Closed-form bounds for a C₂₀H₁₂ hydrocarbon with one square and four hexagons in the Hubbard model

The molecule is C₂₀H₁₂, with the SMILES C1=CC=C2C(=C1)C1=CC=C3C=C4C=CC=CC4=CC3=C21. Its 20 carbons, numbered in that order, have one π orbital each, and the 24 bonds are 1–2–3–4–5–6, 7–8–…–20, 1–6, 4–20, 5–7, 7–20, 10–19 and 12–17. The Hamiltonian is H = −t Σ hᵢⱼ + U Σ nᵢ↑nᵢ↓, where hᵢⱼ = Σσ (c†ᵢσ cⱼσ + h.c.) hops along a bond. Here t = 1 and U = 6, so energies are in units of t.

We bracket E₀, the lowest energy of this finite lattice model with 20 π electrons, from the bond graph and its spectrum. Working figures are rounded, while bounds come from interval arithmetic.

Bounds are rounded outwards (lower ones down, upper ones up), and working figures to the nearest. Gaps and percentages come from the printed bounds, and a percentage after “at least” is rounded down.

The graph is bipartite, with the 10 atoms 1, 3, 5, 8, 10, 12, 14, 16, 18 and 20 on one sublattice and 10 on the other, so by Lieb's theorem the ground state has spin 0. Its adjacency matrix A has no zero eigenvalues, and the eigenvalues are ±x, where y = x² solves y¹⁰ − 24y⁹ + 238y⁸ − … + 25 = 0. So x = 2.60213, 2.28940, 1.87454, 1.51446, 1.45054, 1.18694, 1.15173, 0.91484, 0.66628 and 0.24460. Dropping the repulsion gives E₀ ≥ −2Σx ≥ −27.791.

At half filling the repulsion equals 3Σ(nᵢ − 1)². Give each atom all of its repulsion and half of each hop. Its d neighbours act as one orbital with hopping √d/2, so that star's lowest energy is 1.5 − √(2.25 + d). With 12 of degree 2 and eight of degree 3, E₀ ≥ −12×0.5616 − 8×0.7913 = −13.0696.

Langer and Mattis's bound splits H − 30 by spin, into two copies of Tσ + 1.5Σsᵢ(nᵢσ − ½), where Tσ is one spin's hopping and sᵢ = 2nᵢ,−σ − 1 = ±1 is conserved. With s the diagonal matrix of those signs, each is at least −½tr√(A² + 2.25 − 1.5(As + sA)). Changing sign on one sublattice reverses only the last term, so by concavity it can be dropped:
E₀ ≥ 30 − tr√(A² + 2.25) ≈ 30 − 2(3.0035 + 2.7370 + 2.4008 + 2.1316 + 2.0866 + 1.9128 + 1.8912 + 1.7570 + 1.6413 + 1.5198) = −12.1632, and the certified bound is E₀ ≥ −12.164.

Counting closed walks avoids the eigenvalues. From tr A² = 48, Jensen's inequality gives E₀ ≥ 30 − 20√(12/5 + 2.25) ≥ −13.128. The graph has 24 bonds, 36 two-bond paths, 55 three-bond paths, eight three-armed stars, one 4-cycle, four tailed 4-cycles and four 6-cycles, so tr A⁴ = 2×24 + 4×36 + 8×1 = 200 and tr A⁶ = 2×24 + 12×36 + 6×55 + 12×8 + 48×1 + 12×4 + 12×4 = 1050. The Gauss rule with these moments of y = x² has nodes at the roots of 212y² − 1425y + 1300, 1.0886 and 5.6331, with weights 14.2286 and 5.7714. It can only overestimate √(y + 2.25), whose fourth derivative is negative, so E₀ ≥ −12.203, which recovers 96% of the 0.964 that Jensen lost.

For upper bounds, let the two spins fill the negative levels of −A with opposite staggered potentials ±Δ. At Δ = 2.6, with ω = √(x² + Δ²), each eigenvalue ±x contributes −x²/ω to the hopping energy and Δ/ω to the total staggered moment.

x | eigenvalues | ω | x²/ω | Δ/ω
2.60213 | 2 | 3.6785 | 1.8407 | 0.7068
2.28940 | 2 | 3.4643 | 1.5130 | 0.7505
1.87454 | 2 | 3.2053 | 1.0963 | 0.8112
1.51446 | 2 | 3.0089 | 0.7623 | 0.8641
1.45054 | 2 | 2.9773 | 0.7067 | 0.8733
1.18694 | 2 | 2.8581 | 0.4929 | 0.9097
1.15173 | 2 | 2.8437 | 0.4665 | 0.9143
0.91484 | 2 | 2.7563 | 0.3036 | 0.9433
0.66628 | 2 | 2.6840 | 0.1654 | 0.9687
0.24460 | 2 | 2.6115 | 0.0229 | 0.9956

The hopping energy is −14.7406, and the moment per atom is m = 0.87375. Each atom's double occupancy is (1 − mᵢ²)/4, and uneven moments only lower the total, so this spin-density wave's repulsion is at most 30(1 − m²) ≈ 7.0968, and E₀ ≤ −7.643. A self-consistent unrestricted determinant reaches −7.656, with |n↑ − n↓| = 0.89 (1, 2, 3, 6, 8, 9, 11, 13, 14, 15, 16, 18), 0.85 (4, 5, 7, 20) and 0.84 (10, 12, 17, 19) on the atoms in brackets.

A product of singlets puts the six-electron ground state on the hexagons {1, 2, 3, 4, 5, 6}, {7, 8, 9, 10, 19, 20} and {12, 13, 14, 15, 16, 17} (at most −2.6485 each), and leaves one electron on each of atoms 11 and 18. The other six bonds average to zero, so E₀ ≤ −7.945.

With the product of singlets, −12.164 ≤ E₀ ≤ −7.945, a gap of 53% of that state's binding energy from separate atoms. A matrix-product state of bond dimension 200 reaches −9.620, so at least 39% of that gap is on the upper side. The ground state is also a trial state at any other U′, with energy E₀ + (U′ − 6)D, where D = Σ⟨nᵢ↑nᵢ↓⟩. Langer and Mattis's bound is −18.676 at U′ = 2.5 and −6.372 at U′ = 14, so (−6.372 + 9.620)/8 ≤ D ≤ (−9.620 + 18.676)/3.5. The mean double occupancy D/20 therefore lies between 0.020 and 0.130.